Five quantum particles joined as a network of 5 bonds: bounds from springs

Five distinguishable particles of mass 1 move in the three-dimensional continuum at zero total momentum. They are bonded along 15, 25, 34, 35, 45, and H = Σpᵢ²/2mᵢ + Σ_bonds v(r), with ħ = 1. Bound the ground-state energy E for v = ln r and v = r³.

Bounds are rounded outwards (lower ones down, upper ones up), and the constants in their formulas in the safe direction. Percentages come from the printed numbers.

If the kinetic energy is at least Σap², with each p conjugate to its bond, then E is at least the sum of the lowest levels e(a) of ap² + v. The naive split divides each particle's 1/2m equally among its bonds. Any springs kr²/2 on the bonds give a split that wastes nothing: if their ground state has ⟨r²⟩ = (3/2)D on a bond, then a = kD²/2 and p = Σₗ⟨rₗ·r⟩pₗ/⟨r²⟩ (optimized Hall–Post). In the tables D, a and e are rounded down in turn, and sums count each bond of a row. For k = 1 the normal modes' z = ω² solve (z − 1)²(z − 3)(z − 5) = 0, and are 1, 1, 3, 5, so Σω = ΣD ≈ 5.968.
bonds | naive a | D | a
15, 25 | 1/2 + 1/8 = 5/8 | 1.309016 | 0.856761
34 | 1/4 + 1/4 = 1/2 | 1.154700 | 0.666666
35, 45 | 1/4 + 1/8 = 3/8 | 1.097692 | 0.602463

For v = ln r, scaling gives e(a) ≥ 1.04433 + (ln a)/2. The best springs obey k ∝ 1/D, solved by iteration (0.04 s) and rounded.
bond | naive e | e at k = 1 | tuned k | D | a | e
15 (×2) | 0.8093 | 0.96703 | 0.73 | 1.52082 | 0.84420 | 0.95964
34 | 0.6977 | 0.84159 | 0.95 | 1.17444 | 0.65517 | 0.83289
35 (×2) | 0.5539 | 0.79096 | 1 | 1.11152 | 0.61773 | 0.80347
Summing over bonds gives E ≥ 3.4241 (naive), 4.35757 (k = 1) and 4.35911 (tuned k). Parabolas α + 0.36 kr²/2 that touch v lie above it, so envelope theory gives Σα + (3/2)Σω ≤ 0.3945 + 8.3388 × √0.36, and E ≤ 5.3978. A Gaussian with variances sD has ⟨H⟩ ≤ 2.0847/s + 2.5 ln s + 2.4295, so E ≤ 4.4754 at s = 0.834. Write it as exp(−ρ²/4s). Any function of this hyperradius ρ sees at most −0.69490∇² + 5 ln ρ − 3.5686 in 12 dimensions, the operator that reproduces those terms, so E ≤ 4.4415. A sum of 50 Gaussians reaches 4.3878 (7.4 s).
Thus 4.35911 ≤ E ≤ 4.3878. Relative to ⟨T⟩ = 2.5, the three splits fall short by 39%, 1.2% and 1.1%, and the envelope misses by 40%. Tuning the springs closes 5% of the gap left at k = 1.

For v = r³, scaling gives e(a) ≥ 3.45056 a^(3/5). The best springs obey k ∝ √D, solved by iteration (0.04 s) and rounded.
bond | naive e | e at k = 1 | tuned k | D | a | e
15 (×2) | 2.602 | 3.14488 | 1 | 1.311138 | 0.859541 | 3.15100
34 | 2.276 | 2.70541 | 0.95 | 1.188876 | 0.671377 | 2.71687
35 (×2) | 1.915 | 2.54593 | 0.93 | 1.133890 | 0.597853 | 2.53423
Summing over bonds gives E ≥ 11.310 (naive), 14.08703 (k = 1) and 14.08733 (tuned k). Parabolas α + 3.16 kr²/2 that touch v lie below it, so envelope theory gives Σα + (3/2)Σω ≥ −2.610 + 8.791 × √3.16, and E ≥ 13.017. A Gaussian with variances sD has ⟨H⟩ ≤ 2.1978/s + 42.855 s^(3/2), so E ≤ 14.1345 at s = 0.259. Functions of its hyperradius see at most −0.73260∇² + 0.97164 ρ³ in 12 dimensions, so E ≤ 14.1176. A sum of 50 Gaussians reaches 14.0965 (2.4 s).
Thus 14.08733 ≤ E ≤ 14.0965. Relative to the best upper bound, the three splits fall short by 20%, 0.067% and 0.065%, and the envelope misses by 7.7%. Tuning the springs closes 3% of the gap left at k = 1.